Stark shift of 3,3-difluorothietane at 30 kV/cm

Treat 3,3-difluorothietane (SMILES FC1(F)CSC1) as a rigid rotor with principal axes a, b and c, ignoring nuclear spin. Its calculated dipole (B3LYP/def2-SVPD) is 0.61 D along the a axis and 0.39 D along the b axis. With no angular momentum about the field, a state is a function of the field's direction n = (x, y, z) in the frame (a, b, c). In GHz, with its rounded rotational constants, a coupling of 0.5034 per D·kV/cm and L = −i n×∇ on the unit sphere,

H = 5.372 L_x² + 2.145 L_y² + 2.119 L_z² − 9.21x − 5.89y.

Bound its lowest eigenvalue E, and how well 30 kV/cm orients the dipole. All claims are about this model, not about experiment.

Bounds, including derived ones and any figure marked "at least", are rounded outwards (lower ones down, upper ones up), and the field term's minimum is rounded down. Gaps and percentages come from the printed bounds.

The field term alone gives E ≥ −10.9324. To use the kinetic energy, take Barta's bound E ≥ min Hψ/ψ with ψ = exp(k·n). The linear part of this local energy is (4.264k_x − 9.21)x + (7.491k_y − 5.89)y, when k_z = 0, and the rest is −5.372(n×k)_x² − 2.145(n×k)_y² − 2.119(n×k)_z². Cancelling the linear part, with k ≈ (2.16, 0.786, 0), proves E ≥ −13.33, worse than before. The better choice k = (1.1, 0.5, 0) has

Hψ/ψ ≈ −4.5196x − 2.1445y − 0.5298x² + 2.3309xy − 2.564y² − 3.9385z².

Add 3.939(x² + y² + z² − 1), which is zero, and complete the squares:

3.409(x + 0.3418y − 0.6628)² + 0.9766(y − 0.3069)² + 0.00055z² − 5.5289.

Done in exact fractions, this gives E ≥ −5.529.

From above, k = (1.3, 0.58, 0) has |⟨n⟩| = coth 2|k| − 1/(2|k|) = 0.655512, with |k| = 1.42352, and energy (0.655512/1.42352)(2.132·1.3² + 3.7455·0.58² − 9.21·1.3 − 5.89·0.58). Hence E ≤ −4.847.

For a convergent ladder, keep the spherical harmonics up to J, and within the rest replace the field term by its minimum, about −10.9324. That lowers H and leaves only shell J + 1 coupled; higher shells lie above 2.119(J + 2)(J + 3) − 10.9324. At J = 0 the coupled levels solve E = −9.21²/[3(−6.67 − E)] − 5.89²/[3(−3.44 − E)], the rest of shell 1 lies at −3.42, and the bound is the least of all these.

J | lower | Ritz (upper) | gap/|E| | time
0 | −11 | 0 | 225% | 4 ms
1 | −5.7 | −4.2 | 31% | 6 ms
2 | −4.897 | −4.852 | 0.92% | 5 ms
3 | −4.88207 | −4.88140 | 0.014% | 5 ms
4 | −4.8819328 | −4.8819281 | 9.6×10⁻⁵% | 7 ms
5 | −4.8819322 | −4.8819321 | 2.0×10⁻⁶% | 8 ms

So the exponentials miss E by 13% from below and 0.72% from above, and the ladder passes them at J = 2 and J = 2. Second-order perturbation theory, −(9.21²/4.264 + 5.89²/7.491)/3 = −8.17, is too low by at least 3.2. Harmonic libration about the field, with quanta 6.807 and 8.209, gives half their sum less 10.9324, or −3.424, too high by at least 1.4. Taken alone, the dipole along a gives [−4.0761, −4.0760] and the dipole along b gives [−1.3707, −1.3706]; their sum is too low by at least 0.56.

E is concave in the field, and its slope against the relative field is −√(9.21² + 5.89²)⟨cos⟩, for the angle between dipole and field. At 29.7 and 30.3 kV/cm it is at least −4.81052 and −4.95355, against at most −4.88193 midway. So (−4.81052 + 4.88193)/0.01 ≤ √(9.21² + 5.89²)⟨cos⟩ ≤ (−4.88193 + 4.95355)/0.01, and for 3,3-difluorothietane ⟨cos⟩ lies in [0.6531, 0.6552]. The last Ritz state has ⟨n⟩ = (0.606, 0.267, 0), uncertified, for a dipole along (0.842, 0.539, 0). The next eigenvalue of this H, 4.264 above E without a field, lies in [3.624561, 3.624563] by the last row's matrices, which is 8.50649 to 8.50650 above it.

Gaps and ratios use the printed bounds unless stated. Intermediate decimals and uncertified values are each rounded from full precision, but the libration estimate uses the printed ones. The comparisons with E use the table's best bounds, which are tighter than the worked exponentials'.